Intermediate Hamiltonians for a power-law potential in two dimensions

In the continuum in two dimensions, H = −∇² + V(r) (ħ = 1, mass ½), with V(r) = r^(7/2). Bound the lowest level E with m = 0 and with |m| = 1, by splitting off a solvable harmonic Hamiltonian H₀ and projecting the rest on N functions. Errors, in brackets, are relative to the kinetic energy.

Bounds are rounded outwards (lower ones down, upper ones up). Errors come from the printed numbers.

Write H = H₀ + W with W > 0. By Cauchy–Schwarz, W ≥ Σ|i⟩(B⁻¹)ᵢⱼ⟨j| for any N functions, where Bᵢⱼ = ⟨i|1/W|j⟩. Bazley takes H₀'s lowest eigenstates, so the levels are bounded below by those of an N×N matrix, but capped at the first level of H₀ that is left out. Ritz's upper bound uses ⟨i|W|j⟩ in place of B⁻¹. Integrals and eigenvalues are enclosed in interval arithmetic, and errors are measured from the middle of a validated node count's interval. The tables give that matrix's lowest eigenvalue (the lower end of its enclosure), the cap, and the resulting bounds.

For m = 0, 2.26888837 < E < 2.26888839, with a kinetic energy near 1.44, and the next level is between 8.77350 and 8.77351, with a kinetic energy near 5.58. The base potential 1.44r² − 0.5 leaves W = 0.5 − 1.44r² + r^(7/2). H₀'s levels begin 1.9, 6.7 and 11.5, and its first two reduced radial functions are √r e^(−3r²/5) and (1 − 6r²/5)√r e^(−3r²/5). In the first, ⟨1/W⟩ ≈ 10.33724, whose inverse 0.0967376 replaces ⟨W⟩ ≈ 0.469004. For N = 2, with normalized functions, B ≈ [[10.3372, 1.53628], [1.53628, 1.69950]] and B⁻¹ ≈ [[0.111751, −0.101018], [−0.101018, 0.679725]].
N | matrix's lowest | cap | lower | Ritz | lower, next level
1 | 1.997 | 6.7 | 1.99 (19%) | 2.37 (7.0%) | 6.70 (37%)
2 | 2.0099 | 11.5 | 2.00 (19%) | 2.281 (0.84%) | 7.38 (25%)
3 | 2.2139 | 16.3 | 2.213 (3.9%) | 2.2761 (0.50%) | 8.49 (5.1%)
4 | 2.26592 | 21.1 | 2.2659 (0.21%) | 2.2700 (0.077%) | 8.49 (5.1%)
6 | 2.2688178 | 30.7 | 2.268817 (0.0050%) | 2.2688940 (0.00039%) | 8.760 (0.24%)

Lowering the base to 1.44r² − 7.7 makes W more nearly constant, but lowers the caps. In its lowest state, ⟨1/W⟩ ≈ 0.1319264, whose inverse 7.57998 replaces ⟨W⟩ ≈ 7.66900. For N = 2, with normalized functions, B ≈ [[0.1319264, 0.008742142], [0.008742142, 0.1038309]] and B⁻¹ ≈ [[7.62251, −0.641785], [−0.641785, 9.68508]].
N | matrix's lowest | cap | lower | Ritz | lower, next level
1 | 2.2800 | −0.5 | −0.50 (192%) | 2.37 (7.0%) | −0.50 (166%)
2 | 2.26301 | 4.3 | 2.2630 (0.41%) | 2.281 (0.84%) | 4.30 (80%)
3 | 2.26490 | 9.1 | 2.2649 (0.28%) | 2.2761 (0.50%) | 8.760 (0.24%)
4 | 2.268318 | 13.9 | 2.26831 (0.040%) | 2.2700 (0.077%) | 8.761 (0.22%)
6 | 2.26887867 | 23.5 | 2.2688786 (0.00068%) | 2.2688940 (0.00039%) | 8.7711 (0.043%)
The cap sets the lower bound on E at N = 1.
The lowered base gives the better lower bound on E at N = 2, 3, 4 and 6.

For |m| = 1, 5.1096458 < E < 5.1096459, with a kinetic energy near 3.25, and the next level is between 12.523163 and 12.523164, with a kinetic energy near 7.97. The base potential 2.25r² − 1.4 leaves W = 1.4 − 2.25r² + r^(7/2). H₀'s levels begin 4.6, 10.6 and 16.6, and its first two reduced radial functions are r^(3/2) e^(−3r²/4) and (1 − 3r²/4)r^(3/2) e^(−3r²/4). In the first, ⟨1/W⟩ ≈ 5.77792, whose inverse 0.173073 replaces ⟨W⟩ ≈ 0.575485. For N = 2, with normalized functions, B ≈ [[5.777924, 0.1292413], [0.1292413, 1.241603]] and B⁻¹ ≈ [[0.173476, −0.0180576], [−0.0180576, 0.807290]].
N | matrix's lowest | cap | lower | Ritz | lower, next level
1 | 4.773 | 10.6 | 4.77 (10%) | 5.176 (2.0%) | 10.60 (24%)
2 | 4.773 | 16.6 | 4.77 (10%) | 5.137 (0.84%) | 11.40 (14%)
3 | 5.0753 | 22.6 | 5.075 (1.1%) | 5.1156 (0.18%) | 12.06 (5.8%)
4 | 5.109221 | 28.6 | 5.10922 (0.013%) | 5.10984 (0.0060%) | 12.26 (3.3%)
6 | 5.1095870 | 40.6 | 5.109587 (0.0018%) | 5.109658 (0.00037%) | 12.52257 (0.0074%)

Lowering the base to 2.25r² − 10 makes W more nearly constant, but lowers the caps. In its lowest state, ⟨1/W⟩ ≈ 0.1098086, whose inverse 9.10675 replaces ⟨W⟩ ≈ 9.17549. For N = 2, with normalized functions, B ≈ [[0.1098086, 0.004296256], [0.004296256, 0.09339975]] and B⁻¹ ≈ [[9.12317, −0.419653], [−0.419653, 10.7260]].
N | matrix's lowest | cap | lower | Ritz | lower, next level
1 | 5.10675 | 2 | 2.00 (96%) | 5.176 (2.0%) | 2.0 (132%)
2 | 5.10008 | 8 | 5.1000 (0.30%) | 5.137 (0.84%) | 8.00 (57%)
3 | 5.10628 | 14 | 5.1062 (0.11%) | 5.1156 (0.18%) | 12.504 (0.24%)
4 | 5.109544 | 20 | 5.10954 (0.0033%) | 5.10984 (0.0060%) | 12.505 (0.23%)
6 | 5.1096327 | 32 | 5.109632 (0.00043%) | 5.109658 (0.00037%) | 12.52296 (0.0026%)
The cap sets the lower bound on E at N = 1.
The lowered base gives the better lower bound on E at N = 2, 3, 4 and 6.